Kerr modes with pair creation on a triangle with a tail

The a are boson annihilation operators, with no limit on the numbers n = a†a. Enclose the lowest eigenvalue E₀ of
  (a) H = 4a₁†a₁ + 4a₂†a₂ + a₃†a₃ + 4a₄†a₄ + 3a₁†²a₁² + 3a₂†²a₂² + 3a₃†²a₃² + 3a₄†²a₄² − (4a₁a₂ + 4a₁a₃ + 8a₁² + 4a₂a₃ + 8a₂² + 4a₃a₄ + 2a₃² + 12a₄² + h.c.)
  (b) H = 4a₁†a₁ + 4a₂†a₂ + a₁†²a₁² + a₂†²a₂² + 3a₃†²a₃² + 2a₄†²a₄² − (4a₁a₂ + 4a₁a₃ + 6a₁² + 4a₂a₃ + 6a₂² + 4a₃a₄ + 6a₃² + 6a₄² + h.c.)
  (c) H = 6a₁†a₁ + 6a₂†a₂ − 8a₃†a₃ − 8a₄†a₄ + 3a₁†²a₁² + 3a₂†²a₂² + 2a₃†²a₃² + a₄†²a₄² − (3a₁a₂ + 2a₁a₃ + 2a₁² + 2a₂a₃ + 2a₂² + 3a₃a₄ + 2a₃² + 8a₄² + h.c.)
  (d) H = −4a₁†a₁ + 4a₂†a₂ − 4a₃†a₃ + 4a₄†a₄ + a₁†²a₁² + a₂†²a₂² + 2a₃†²a₃² + a₄†²a₄² − (4a₁a₂ + 6a₁a₃ + 8a₁² + 3a₂a₃ + 6a₂² + 6a₃a₄ + 3a₃² + 6a₄² + h.c.)

Bounds are rounded outwards (lower ones down, upper ones up). Percentages come from the rounded numbers as printed.

(a) With |A|² = A†A, put each term that changes the n's into a square:
  4|a₁ − a₂†|² = 4 + 4a₁†a₁ + 4a₂†a₂ − (4a₁a₂ + h.c.)
  4|a₁ − a₃†|² = 4 + 4a₁†a₁ + 4a₃†a₃ − (4a₁a₃ + h.c.)
  4|a₂ − a₃†|² = 4 + 4a₂†a₂ + 4a₃†a₃ − (4a₂a₃ + h.c.)
  4|a₃ − a₄†|² = 4 + 4a₃†a₃ + 4a₄†a₄ − (4a₃a₄ + h.c.)
  (4/7)|−7 + 2a₁²|² = 28 + (16/7)a₁†²a₁² − (8a₁² + h.c.)
  (4/7)|−7 + 2a₂²|² = 28 + (16/7)a₂†²a₂² − (8a₂² + h.c.)
  |−2 + a₃²|² = 4 + a₃†²a₃² − (2a₃² + h.c.)
  3|−4 + a₄²|² = 48 + 3a₄†²a₄² − (12a₄² + h.c.)
Since a†²a² = n(n − 1), what is left is −124 and a function of each whole number n:
  (5/7)n₁(n₁ − 1) − 4n₁ ≥ −54/7, at n₁ = 3
  (5/7)n₂(n₂ − 1) − 4n₂ ≥ −54/7, at n₂ = 3
  2n₃(n₃ − 1) − 11n₃ ≥ −21, at n₃ = 3
  nothing on site 4
The squares are nonnegative, so adding all this gives E₀ ≥ −1123/7 ≥ −160.4286.

For an upper bound, take coherent states with α = (1.8, 1.8, 1.6, 2), which replace each a and a† by its α. Then ⟨H⟩ = 4·3.24 + 4·3.24 + 2.56 + 4·4 + 3·10.4976 + 3·10.4976 + 3·6.5536 + 3·16 − 8·3.24 − 8·2.88 − 16·3.24 − 8·2.88 − 16·3.24 − 8·3.2 − 4·2.56 − 24·4 = −132.3936.

Hence −160.4286 ≤ E₀ ≤ −132.3936, a gap of 21% of the trial energy's depth below the vacuum (at 0).

(b) Take
  4|a₁ − a₂†|² = 4 + 4a₁†a₁ + 4a₂†a₂ − (4a₁a₂ + h.c.)
  4|a₁ − a₃†|² = 4 + 4a₁†a₁ + 4a₃†a₃ − (4a₁a₃ + h.c.)
  4|a₂ − a₃†|² = 4 + 4a₂†a₂ + 4a₃†a₃ − (4a₂a₃ + h.c.)
  4|a₃ − a₄†|² = 4 + 4a₃†a₃ + 4a₄†a₄ − (4a₃a₄ + h.c.)
  (3/4)|−8 + a₁²|² = 48 + (3/4)a₁†²a₁² − (6a₁² + h.c.)
  (3/4)|−8 + a₂²|² = 48 + (3/4)a₂†²a₂² − (6a₂² + h.c.)
  (3/2)|−4 + a₃²|² = 24 + (3/2)a₃†²a₃² − (6a₃² + h.c.)
  (3/2)|−4 + a₄²|² = 24 + (3/2)a₄†²a₄² − (6a₄² + h.c.)
What is left is −160 and
  (1/4)n₁(n₁ − 1) − 4n₁ ≥ −18, at n₁ = 8
  (1/4)n₂(n₂ − 1) − 4n₂ ≥ −18, at n₂ = 8
  (3/2)n₃(n₃ − 1) − 12n₃ ≥ −30, at n₃ = 4
  (1/2)n₄(n₄ − 1) − 4n₄ ≥ −10, at n₄ = 4
So E₀ ≥ −236.

For an upper bound, take coherent states with α = (2.8, 2.8, 2, 2). Then ⟨H⟩ = 4·7.84 + 4·7.84 + 61.4656 + 61.4656 + 3·16 + 2·16 − 8·7.84 − 8·5.6 − 12·7.84 − 8·5.6 − 12·7.84 − 8·4 − 12·4 − 12·4 = −202.8288.

Hence −236 ≤ E₀ ≤ −202.8288, a gap of 16% of the trial energy's depth below the vacuum (at 0).

(c) Take
  (1/4)|4a₁ − 3a₂†|² = 9/4 + 4a₁†a₁ + (9/4)a₂†a₂ − (3a₁a₂ + h.c.)
  |2a₁ − a₃†|² = 1 + 4a₁†a₁ + a₃†a₃ − (2a₁a₃ + h.c.)
  |2a₂ − a₃†|² = 1 + 4a₂†a₂ + a₃†a₃ − (2a₂a₃ + h.c.)
  (3/2)|2a₃ − a₄†|² = 3/2 + 6a₃†a₃ + (3/2)a₄†a₄ − (3a₃a₄ + h.c.)
  2|−1 + a₁²|² = 2 + 2a₁†²a₁² − (2a₁² + h.c.)
  (1/6)|−3 + 4a₂²|² = 3/2 + (8/3)a₂†²a₂² − (2a₂² + h.c.)
  (2/5)|−5 + a₃²|² = 10 + (2/5)a₃†²a₃² − (2a₃² + h.c.)
  (2/3)|−12 + a₄²|² = 96 + (2/3)a₄†²a₄² − (8a₄² + h.c.)
What is left is −461/4 and
  n₁(n₁ − 1) − 2n₁ ≥ −2, at n₁ = 1
  (1/3)n₂(n₂ − 1) − (1/4)n₂ ≥ −1/4, at n₂ = 1
  (8/5)n₃(n₃ − 1) − 16n₃ ≥ −48, at n₃ = 5
  (1/3)n₄(n₄ − 1) − (19/2)n₄ ≥ −145/2, at n₄ = 15
So E₀ ≥ −238.

For an upper bound, take coherent states with α = (1, 1, 2, 3.5). Then ⟨H⟩ = 6 + 6 − 8·4 − 8·12.25 + 3 + 3 + 2·16 + 150.0625 − 6 − 4·2 − 4 − 4·2 − 4 − 6·7 − 4·4 − 16·12.25 = −213.9375.

Hence −238 ≤ E₀ ≤ −213.9375, a gap of 11% of the trial energy's depth below the vacuum (at 0).

(d) Take
  (1/3)|3a₁ − 4a₂†|² = 16/3 + 3a₁†a₁ + (16/3)a₂†a₂ − (4a₁a₂ + h.c.)
  |2a₁ − 3a₃†|² = 9 + 4a₁†a₁ + 9a₃†a₃ − (6a₁a₃ + h.c.)
  3|a₂ − a₃†|² = 3 + 3a₂†a₂ + 3a₃†a₃ − (3a₂a₃ + h.c.)
  6|a₃ − a₄†|² = 6 + 6a₃†a₃ + 6a₄†a₄ − (6a₃a₄ + h.c.)
  (2/3)|−12 + a₁²|² = 96 + (2/3)a₁†²a₁² − (8a₁² + h.c.)
  (3/4)|−8 + a₂²|² = 48 + (3/4)a₂†²a₂² − (6a₂² + h.c.)
  (3/7)|−7 + a₃²|² = 21 + (3/7)a₃†²a₃² − (3a₃² + h.c.)
  (6/7)|−7 + a₄²|² = 42 + (6/7)a₄†²a₄² − (6a₄² + h.c.)
What is left is −691/3 and
  (1/3)n₁(n₁ − 1) − 11n₁ ≥ −289/3, at n₁ = 17
  (1/4)n₂(n₂ − 1) − (13/3)n₂ ≥ −21, at n₂ = 9
  (11/7)n₃(n₃ − 1) − 22n₃ ≥ −88, at n₃ = 7
  (1/7)n₄(n₄ − 1) − 2n₄ ≥ −8, at n₄ = 7
So E₀ ≥ −1331/3 ≥ −443.6667.

For an upper bound, take coherent states with α = (3.5, 3, 2.5, 2.5). Then ⟨H⟩ = −4·12.25 + 4·9 − 4·6.25 + 4·6.25 + 150.0625 + 81 + 2·39.0625 + 39.0625 − 8·10.5 − 12·8.75 − 16·12.25 − 6·7.5 − 12·9 − 12·6.25 − 6·6.25 − 12·6.25 = −390.25.

Hence −443.6667 ≤ E₀ ≤ −390.25, a gap of 14% of the trial energy's depth below the vacuum (at 0).